A Landau-level droplet of seven spin-polarized fermions at L = 67 with Gaussian repulsion: bounds from smaller clusters

Seven spin-polarized fermions in the plane are restricted to one Landau level, with orbitals of angular momentum 0, 1, 2, … and total angular momentum L = 67, which leaves 12,241 states. A pair of relative angular momentum m (odd) has the energy V_m = (3/4)^m, as for a Gaussian potential in the lowest level. Bound the least interaction energy E.

Bounds are rounded outwards (lower ones down, upper ones up), the certificate's constant down, and the first term of each S(x) up. Gaps come from the printed numbers.

The energy is Σ V_m n_m, where n_m ≥ 0 is the mean number of pairs with that m, so conditions on the n_m bound it from below. The m of the 21 pairs sum to 7/2 times the part of L that isn't in the centre of mass, so Σ m n_m ≤ 7·67/2 = 234.5, a mean m ≤ 67/6. The optimum, on the convex hull of V_m, is n₁₁ = 19.25 and n₁₃ = 1.75, with V₁₁ ≈ 0.04224 and V₁₃ ≈ 0.02376, so E ≥ 19.25·0.04224 + 1.75·0.02376 → 0.85.

The guiding-centre structure factor at wave number √x is a mean square. Averaged over directions, that says S(x) = 3.5 exp(x/2) + Σ n_m L_m(x) ≥ 0, with Laguerre's L_m. With the first term rounded up, that optimum has S(0.3) ≈ 4.07 + 19.25·(−0.465) + 1.75·(−0.460) ≈ −5.7. Imposing it at 19 points up to x = 5 gives 2.55, at n₅ ≈ 6.86, n₇ ≈ 6.78, n₁₉ ≈ 0.953 and n₂₁ ≈ 6.41 (rounded afterwards). The rounded certificate is V_m ≥ 0.4092 − 0.0193 m + 0.163 L_m(0.3) + 0.2 L_m(0.4) for m = 1, 3, …, 67, so E ≥ 21·0.4092 − 0.0193·234.5 − 0.163·4.07 − 0.2·4.28 ≥ 2.54. The unrounded certificate, which isn't printed, proves the stronger 2.55.

Clusters give another bound. Let e_k(M) be the least energy of k particles with angular momentum M. Any k of the seven have the same energy per pair as the whole, and a mean internal M ≤ 67(k − 1)/6, so the lower convex hull of e_k over all M ≤ 67 bounds that energy. Only M near the mean are listed, but the hull also takes in the others, bounded by diagonalization or by the hull for k − 1.
k = 3, mean M ≤ 67/3: for M = 18 to 27, e₃ ≥ 0.2693, 0.2693, 0.2693, 0.1799, 0.1799, 0.1799, 0.1202, 0.1202, 0.1202, 0.0803. The hull rests on M = 21 and 24, so E ≥ (21/3)·[(5/9)·0.1799 + (4/9)·0.1202] ≥ 1.07.
k = 4, mean M ≤ 67/2: for M = 29 to 38, e₄ ≥ 0.7534, 0.6, 0.6, 0.591, 0.5825, 0.4531, 0.4531, 0.4483, 0.4483, 0.3429. The hull rests on M = 30 and 34, so E ≥ (21/6)·[(1/8)·0.6 + (7/8)·0.4531] ≥ 1.65.

From above, the best single configuration, in the orbitals 0, 2, 11, 12, 13, 14, 15, has n₁, n₃, …, n₁₅ ≈ 1.83, 2.39, 2.60, 3.33, 1.90, 1.70, 1.37, 0.70 and, from all its unrounded n_m, E ≤ 3.71. Diagonalization gives 0.21, 3.47, 3.52, 2.33, 1.66, 1.47, 1.47, 1.47 and E ≤ 3.03.
bound | largest matrix | E ≥ | gap/3.03 | time
pairs | 1 | 0.85 | 72% | –
pairs and S(x) | 1 | 2.55 | 16% | 40 ms
k = 3 | 61 | 1.07 | 65% | 20 ms
k = 4 | 632 | 1.65 | 46% | 0.4 s

For L = 64 to 69, the best of these methods, rerun at each L, put E in [2.75, 3.21], [2.68, 3.17], [2.61, 3.10], [2.55, 3.03], [2.48, 2.93], [2.42, 2.80].